⁶¹Cu in the p3/2–f5/2–p1/2 shell model with a quadrupole force, spin 1/2

⁶¹Cu is modelled as one proton and four neutrons outside an inert ⁵⁶Ni core, in the finite basis of the orbits 1p3/2, 0f5/2 and 1p1/2 at ε = 0, 0.8 and 1.1 MeV. They interact only through the force −0.05 MeV·(r₁r₂/b²)² P₂(cos θ₁₂) between distinct nucleons, for oscillator orbitals of length b. Bound E, the lowest of the 90 levels with spin I = 1/2.

After allowing for any numerical error, bounds are rounded outwards (lower ones down, upper ones up). Gaps come from the printed numbers, and each set of other percentages is rounded to sum to 100%, counting any unlisted rest.

Diagonal elements of the interaction V, in MeV:
p3/2–p3/2, J = 0…3: −0.203, −0.041, 0.121, −0.041
p3/2–f5/2, J = 1…4: −0.174, 0.050, 0.101, −0.075 (T = 0) and −0.150, −0.004, 0.154, −0.041 (T = 1)
p3/2–p1/2, J = 1, 2: −0.203, −0.041 (T = 0) and 0.203, 0.041 (T = 1)
f5/2–f5/2, J = 0…5: −0.231, −0.152, −0.023, 0.096, 0.116, −0.083
f5/2–p1/2, J = 2, 3: 0.028, −0.140 (T = 0) and −0.028, 0.140 (T = 1)
p1/2–p1/2, J = 0, 1: 0, 0
Between J = 0 pairs in p3/2, f5/2, p1/2, V ≈ [−0.203, −0.049, −0.286; −0.049, −0.231, −0.242; −0.286, −0.242, 0].

Average over all determinants of protons (p3/2)¹, neutrons (p3/2)⁴. Pair counts times means of the unrounded V, isospin 0 then 1, are 2.5·(−0.041) + 7.5·0.068 for p3/2–p3/2. With Σε = 0, this centroid, taken without regard to spin, is 0.41.

H is the sum over 10 pairs of V + (ε₁ + ε₂)/4, whose lowest eigenvalues, with their (J, T), are at least −0.333 (0, 1), −0.279 (1, 0), −0.200 (1, 0) and −0.096 (2, 1). So E ≥ 10·(−0.333) ≥ −3.33. By Sasaki's bound one pair state holds at most (5 − 1)/2 = 2 pairs, so filling the multiplets gives E ≥ 6·(−0.333) + 4·(−0.279) ≥ −3.12.

Minimizing ⟨H⟩ over two-body density matrices that obey necessary conditions gives a lower bound. Coupled to good angular momentum, the matrix has 63 entries, with ⟨I²⟩ = 3/4 and ⟨T²⟩ ≥ 15/4. D, Q and G require ⟨O†O⟩ ≥ 0 for O = aa, a†a† and a†a, and T1 and T2 require ⟨O†O + OO†⟩ ≥ 0 for a†a†a† and a†a†a, in blocks labelled by the rank and isospin of O. Where a row's optimum clearly violates a block not yet imposed, one is named. The last row gives up isospin averaging, to fix exactly Z = 1 valence proton.
conditions | blocks, largest size | E ≥ | gap | violated eigenvalue | time
D | 10, 5 | −1.89 | 443% | G(3, 0): −0.68 | 20 ms
DQ | 20, 5 | −1.89 | 443% | G(3, 0): −0.68 | 30 ms
DG | 22, 8 | −0.39 | 160% | T2(5/2, 1/2): −0.076 | 40 ms
DQG | 32, 8 | −0.39 | 160% | T2(5/2, 1/2): −0.076 | 60 ms
+T1 | 45, 22 | −0.37 | 157% | T2(5/2, 1/2): −0.062 | 0.1 s
+T2 | 60, 66 | −0.24 | 132% | – | 0.7 s
+sharp Z | 64, 130 | 0.11 | 66% | – | 20 s
From above, diagonalization (822 states, 70 ms) gives 0.46. So 0.11 ≤ E ≤ 0.46 MeV, with the lower bound from the +sharp Z row, whose own certificate isn't printed. Gaps to that upper bound are shares of 0.530 MeV, the depth of V's lowest eigenvalue.

In the trial state, the DQG certificate's squares make up its gap of 0.85 MeV (G 55%, D 45%). Of its 12 G blocks, these matter most. Listed, from unrounded values, are the lowest eigenvalue at the DQ optimum, the MeV lost if the block is dropped, its squares' value in the trial state, and the main transitions in its leading square.
block | eigenvalue | loss | value | transitions
(1, 0) | −0.47 | 0.65 | 0.15 | 51% f5/2→f5/2, 24% p3/2→p3/2, 18% p1/2→p1/2
(3, 0) | −0.68 | 0.070 | 0.10 | 77% p3/2→p3/2, 21% f5/2→p3/2
(2, 0) | −0.47 | 0.069 | 0.14 | 52% f5/2→p3/2, 28% p1/2→p3/2, 7% p3/2→p1/2
(1, 1) | −0.28 | 0.0057 | 0.06 | 69% f5/2→p3/2, 22% p1/2→p1/2, 5% p1/2→p3/2
(4, 0) | −0.04 | 0.0053 | 0.01 | 98% f5/2→p3/2

The orbits' occupations (uncertified), and the number of pairs in the fullest J = 0 isotriplet:
optimum | p3/2 | f5/2 | p1/2 | pairs
DQ | 4.00 | 0.52 | 0.48 | 5.98
DQG | 3.87 | 0.79 | 0.35 | 1.54
+T1 | 3.64 | 0.99 | 0.36 | 1.62
+T2 | 3.82 | 0.86 | 0.31 | 1.49
diagonalization | 3.56 | 1.17 | 0.27 | 0.78

The lowest level of each of these spins, with the same H, has these two lower bounds and upper bound:
I | DQG | +T2, proton number fixed exactly | E ≤
1/2 | −0.39 | 0.11 | 0.46
3/2 | −0.36 | 0.14 | 0.22
5/2 | −0.27 | 0.21 | 0.52
7/2 | −0.10 | 0.34 | 0.54
9/2 | 0.13 | 0.56 | 0.65
11/2 | 0.43 | 0.87 | 0.95
13/2 | 0.81 | 1.29 | 1.71
These figures can't order I = 1/2 or 5/2 against I = 3/2. Above the I = 3/2 level, I = 7/2 lies at 0.12 to 0.40, I = 9/2 lies at 0.34 to 0.51 and I = 11/2 lies at 0.65 to 0.81 MeV, and I = 13/2 lies above it too.